Weighted clusters for the transverse-field Ising antiferromagnet on the pendant-spin star lattice, J = (1, 1, 1), h = 0.4

Spins 1/2 with Pauli matrices X, Y, Z sit on the infinite star lattice with one extra site hanging from every site. Its 2D cell has twelve sites (A1 to A6, B1 to B6), and A6(0,−1) is A6 shifted by (0,−1) cells. Each cell's 15 bonds form three symmetry classes:
class 1, J₁ = 1: A1–A2, A1–A4, A2–A4, A3–A5, A3–A6, A5–A6 (making triangles)
class 2, J₂ = 1: A1–A6(0,−1), A2–A3, A4–A5(−1,0) (making dimers)
class 3, J₃ = 1: A1–B3, A2–B1, A3–B2, A4–B4, A5–B5, A6–B6 (to the pendant sites, making dimers)
H = Σ J ZᵢZⱼ − h Σ Xᵢ counts each bond once, with h = 0.4. Bound the ground-state energy per site, e.

Bounds are rounded outwards (lower ones down, upper ones up). Gaps and percentages come from the printed numbers.

Let z₁, z₂, z₃ be the means of ⟨ZZ⟩ over each class and x(A), x(B) those of ⟨X⟩ over each letter's sites. Then e = 0.5 z₁ + 0.25 z₂ + 0.5 z₃ − 0.2 x(A) − 0.2 x(B). A site's X term anticommutes with its half of its bonds, of norm 2 at an A site and 0.5 at a B site. Their squares add, so e ≥ −(1/2)√(0.4² + 2²) − (1/2)√(0.4² + 0.5²) ≥ −1.3400.

Any state bounds e from above. These repeat a unit along the given cell vectors, perhaps with commuting or disjoint gates on top, so that interval arithmetic can evaluate them on the infinite lattice.
optimized unit | repeated by | e ≤
twelve unentangled spins | (1,0) (0,1) | −0.9722
twelve spins with 15 commuting gates exp(−iθSᶻSᶻ), one a bond, in local axes | (1,0) (0,1) | −0.9733
two 12-site clusters | (1,0) (1,−2) | −0.9742
two 12-site clusters joined by four 4-site gates | (1,0) (1,−2) | −0.9747

For Anderson's cluster bound, spread one cell's total couplings, 6 for z₁, 3 for z₂, 6 for z₃, −2.4 for x(A) and −2.4 for x(B), over the matching terms in a cluster, to make an operator W. Averaged over its symmetry copies, ⟨W⟩ = 12e in the ground state, so e ≥ λ/12 for its lowest eigenvalue λ. The weights can be tuned, and other terms added with weights that cancel over equivalent places, since neither changes that average. These are five of 36 clusters tried with tuned weights, each the best trade-off of bound and simplicity in its size range, except III, picked as a weaker contrast:
I, A1 with its four neighbours and one further site: A1, A6(0,−1), B3, B6(0,−1), A2, A4
II, a class-2 bond with its six neighbours: A1, A6(0,−1), B3, B6(0,−1), A2, A4, A3(0,−1), A5(0,−1)
III, B1 with its one neighbour and six further sites: B1, A2, A1, A4, A5(−1,0), A6(0,−1), A5(0,−1), A6(−1,0)
IV, a class-1 triangle with its six neighbours: A1, A2, A4, B1, B3, B4, A3, A5(−1,0), A6(0,−1)
V, a class-1 triangle with its six neighbours and three further sites: A1, A2, A4, B1, B3, B4, A3, A5(−1,0), A6(0,−1), B2, B5(−1,0), B6(0,−1)

The table has certified lower bounds on e, with the number of free weights in brackets. The gap is from a row's best bound to the best trial state's energy, relative to that energy's magnitude, 0.9747.
cluster | sites | bonds by class | equal weights | tuned weights | added pair terms | added three-site terms | gap | seconds
I | 6 | 3+1+2 | −1.0352 | −0.9790 (5) | −0.9788 (12) | −0.9772 (28) | 0.26% | 0.2
II | 8 | 6+1+2 | −1.0579 | −0.9788 (2) | −0.9786 (4) | −0.9771 (6) | 0.25% | 0.3
III | 8 | 5+2+1 | −1.1168 | −0.9996 (5) | −0.9987 (15) | −0.9977 (47) | 2.4% | 0.8
IV | 9 | 3+3+3 | −0.9899 | −0.9800 (1) | none free | none free | 0.54% | 0.2
V | 12 | 3+3+6 | −0.9783 | −0.9774 (3) | −0.9770 (8) | not run | 0.24% | 3
On V, tuned weights close 25% of the gap from −0.9783 and added pair terms 11%. The 6 sites of I beat the 8 of III by 0.0205.

Number the sites of I from 1 to 6. Each row's terms share its weight evenly.
for | terms | equal weight | mean in a ground state of that W | tuned weight
z₁ | 1–5, 1–6 | 4 | −0.459 | 4.046
z₁ | 5–6 | 2 | −0.061 | 1.954
z₂ | 1–2 | 3 | −0.986 | 3
z₃ | 1–3 | 3 | −0.921 | 4.676
z₃ | 2–4 | 3 | −0.919 | 1.324
x(A) | 1 | −0.6 | 0.105 | −1.628
x(A) | 2 | −0.6 | 0.128 | −0.772
x(A) | 5, 6 | −1.2 | 0.775 | 0
x(B) | 3 | −1.2 | 0.382 | −1.91
x(B) | 4 | −1.2 | 0.383 | −0.49
Equal weights let z₁ be −0.459 on 1–5 but −0.061 on the equivalent 5–6. Tuning gives these two terms the weights 2.02 and 1.95, and both means become −0.331 in a mixture of the tuned W's lowest states. With these rounded weights, interval Cholesky factorization proves W ≥ −11.7475, so e ≥ −0.9790.

The best lower bound is the table's entry for V with added pair terms, whose certificate isn't printed. So −0.9770 ≤ e ≤ −0.9747, which is 0.0025 to 0.0048 below the unentangled state's −0.9722. Diagonalizing 12 sites with periods (1,0) (0,1) gives an uncertified −0.9769.
uncertified mean | optimum of cluster V | best trial state | difference × coefficient in e
z₁ | −0.3296 | −0.3289 | 0.0004
z₂ | −0.9479 | −0.9561 | −0.0021
z₃ | −0.8982 | −0.9048 | −0.0033
x(A) | 0.2164 | 0.1959 | 0.0041
x(B) | 0.4136 | 0.3987 | 0.0030
The last column adds up to 0.0021, which differs from cluster V's gap of 0.0023 owing to rounding.

Retuning cluster II, without added terms, at other values of h gives these bounds, beside some of its uncertified means:
h | e ≥ | x(A) | x(B)
0 | −0.9167 | 0.00 | 0.00
0.2 | −0.9316 | 0.10 | 0.20
0.6 | −1.0613 | 0.39 | 0.60
0.8 | −1.1746 | 0.53 | 0.73
1.2 | −1.4626 | 0.71 | 0.87
Used as a trial state at another h, the original ground state has energy e + (−0.5 x(A) − 0.5 x(B))(h − 0.4), which can't be below that row's bound. Since e ≤ −0.9747, h = 0.6 gives 0.5 x(A) + 0.5 x(B) ≤ (−1.0613 + 0.9747)/(−0.2) ≤ 0.433 and h = 0.2 gives 0.5 x(A) + 0.5 x(B) ≥ (−0.9316 + 0.9747)/0.2 ≥ 0.215.